A two-dimensional donor with Rashba and Dresselhaus couplings

In effective atomic units, H = ½p² + 2.5σ_xp_y − 1.5σ_yp_x − 1/r, with Pauli matrices σ. The Rashba and Dresselhaus constants are 2 and 0.5, with x along [110]. Enclose E, the lowest level with J_z = L_z + σ_z/2 ≡ 1/2 mod 2, in the 2D continuum.

Bounds are rounded outwards (lower ones down, upper ones up). Gaps and percentages come from the printed numbers.

Without the attraction, H₀ has the lowest band ½p² − √((2.5p_y)² + (1.5p_x)²). Its minimum is at |p| = 2.5, where the energy is E₀ = −2.5²/2 = −3.125.

Absorbing the coupling into a matrix gauge field costs at most (2.25 + 6.25)/2, so the diamagnetic inequality gives E ≥ −2 − 4.25 = −6.25. Giving 0.22p² to the attraction puts its lowest level in this sector, n = 1/2, at −2/0.44. Then the band of H₀ − 0.22p² starts at −2.5²/1.12 = −625/112. Together, E ≥ −10.126. From above, the trial function e^(−λr) with n, m, spin = 1/2, 0, ↑ has ⟨H⟩ = 0.5λ² − 2λ, and λ = 2 gives E ≤ −2.

To prove E ≥ ε, show that H − ε has no negative eigenvalue. For a share t of the kinetic energy, write H − ε = [t(p² + λ²)/2 − 1/r] + W. The bracket is diagonal in the Sturmians, which are Coulomb functions with the common exponent λ and ⟨1/r⟩ = 1. Its entries are tλn − 1, with n = radial nodes + |m| + ½, so only the first few are negative. If W ≥ 0, then W ≥ WP(PWP)⁻¹PW for any projector P (Aronszajn), and with P on a few Sturmians that leaves a finite matrix. For one function φ, with w = ⟨s, Wφ⟩ on each Sturmian s, the determinant changes sign, so that one negative eigenvalue is lifted, if ⟨φ, Wφ⟩ + Σw²/(tλn − 1) < 0. Sturmians left out of a table have w = 0.

Take t = 0.34, λ = 3.5 and ε = −7. Then the band of H₀ − 0.17p² starts at −2.5²/1.32 = −625/132. That is at least ε + tλ²/2 = −4.9175, so W ≥ 0. For the single Sturmian φ with n, m, spin = 1/2, 0, ↑,
  Wφ = [1.155/r + 0.875 + 2.5σ_xp_y − 1.5σ_yp_x]φ.
The table has each operator's element between s and φ at λ = 1. By scaling, w is their sum with the weights 0.875/3.5 = 0.25, 2.5 and −1.5, plus 1.155 for s = φ.
s (n, m, spin) | overlap | σ_xp_y | σ_yp_x | w | tλn − 1 | w²/(tλn − 1)
1/2, 0, ↑ | 1/2 | 0 | 0 | 1.280 | −0.405 | −4.045
3/2, 0, ↑ | −1/2 | 0 | 0 | −0.1250 | 0.785 | 0.01990
3/2, 1, ↓ | 0 | √2/4 | −√2/4 | 1.414 | 0.785 | 2.547
3/2, −1, ↓ | 0 | −√2/4 | −√2/4 | −0.3536 | 0.785 | 0.1593
The last column and ⟨φ, Wφ⟩ = 1.280 add up to −0.039 < 0. That lifts the bracket's only negative entry, so E ≥ −7.

A mixture φ = Σ c·s does better, at t = 0.3, λ = 3 and ε = −5.97. Then the band of H₀ − 0.15p² starts at −2.5²/1.4 = −125/28. That covers ε + tλ²/2 = −4.62. With ⟨X⟩ for ⟨s, Xφ⟩ at λ = 3,
  w = ⟨s, Wφ⟩ = 2.1·n·c + 1.47⟨1⟩ + 2.5⟨σ_xp_y⟩ − 1.5⟨σ_yp_x⟩.
s (n, m, spin) | c | ⟨1⟩ | ⟨σ_xp_y⟩ | ⟨σ_yp_x⟩ | w | tλn − 1 | w²/(tλn − 1)
1/2, 0, ↑ | 20 | 3.1667 | −2.4749 | 1.7678 | 16.816 | −0.55 | −514.14
3/2, 0, ↑ | 1 | −2.8333 | 0 | 0 | −1.0150 | 0.35 | 2.94
3/2, 1, ↓ | −6 | −3.00000 | 7.07107 | −7.07107 | 4.9743 | 0.35 | 70.696
3/2, −1, ↓ | 1 | 0.50000 | −7.0711 | −7.0711 | −3.1861 | 0.35 | 29.004
5/2, 0, ↑ | 0 | −0.333333 | 2.47487 | −1.76777 | 8.3488 | 1.25 | 55.762
5/2, 1, ↓ | 0 | 1.7321 | 0.61237 | −0.61237 | 4.9957 | 1.25 | 19.966
5/2, −1, ↓ | 0 | −0.28868 | −0.61237 | −0.61237 | −1.0367 | 1.25 | 0.860
5/2, 2, ↑ | 0 | 0 | −5.1962 | −5.1962 | −5.1962 | 1.25 | 21.600
5/2, −2, ↑ | 0 | 0 | −0.86603 | 0.86603 | −3.4641 | 1.25 | 9.6000
Here Σ cw = 302.3 and the last column sums to −303.7. Their total is negative, so E ≥ −5.97.

Now P takes all Sturmians with n ≤ N. The upper bound is Rayleigh–Ritz's in the same shells, with its own λ, and both are checked in interval arithmetic.
N | functions | λ | t | lower | upper | gap/binding | seconds, given λ
1/2 | 1 | 4 | 0.3 | −6.9 | −2.0 | 2.1 | 0.008
3/2 | 4 | 3.5 | 0.26 | −5.89 | −4.93 | 0.41 | 0.01
5/2 | 9 | 3.5 | 0.24 | −5.588 | −5.33 | 0.11 | 0.008
9/2 | 25 | 3.5 | 0.23 | −5.4930 | −5.4795 | 0.0057 | 0.009
13/2 | 49 | 3.5 | 0.23 | −5.48779 | −5.48713 | 2.8e-4 | 0.01
19/2 | 100 | 3.5 | 0.23 | −5.4875343 | −5.4875277 | 2.8e-6 | 0.02
27/2 | 196 | 3.5 | 0.23 | −5.487531755 | −5.487531740 | 6.3e-9 | 0.04
The binding energy obeys 2.362531740 ≤ E₀ − E ≤ 2.362531755, and relative gaps use its lower end. The earlier lower bounds fall short of the best upper one by 32% (diamagnetic inequality), 196% (shared kinetic energy), 64% (one-function projection) and 20% (mixture).

Perturbation theory from −2 adds −4.25 (|m| = 1) at second order. Its total, −6.250, is below the best lower bound by 32% of the binding energy.

Keeping only the lowest angular momenta, at N = 13/2 and the same λ, with t searched afresh:
max abs(m) | its weight in ψ at N = 27/2 (uncertified) | lower | upper
0 | 0.5815 | −6.9 | −1.9
1 | 0.3538 | −5.73 | −5.20
2 | 0.0507 | −5.537 | −5.420
3 | 0.0120 | −5.4950 | −5.4786
4 | 0.0016 | −5.4889 | −5.4852

The best Ritz function's moments (uncertified), with the first trial's in brackets, are ⟨1/r⟩ ≈ 4.49 (4.00), ⟨r⟩ ≈ 0.433 (0.500), ⟨σ_xp_y⟩ ≈ −2.25 (0) and ⟨σ_yp_x⟩ ≈ 0.569 (0).

Varying a factor on the coupling:
factor | E₀ | binding at least | at most
0.3 | −9/32 | 2.0841 | 2.0842
0.7 | −49/32 | 2.2694 | 2.2695
1 | −3.125 | 2.3625 | 2.3626
1.4 | −6.125 | 2.4288 | 2.4289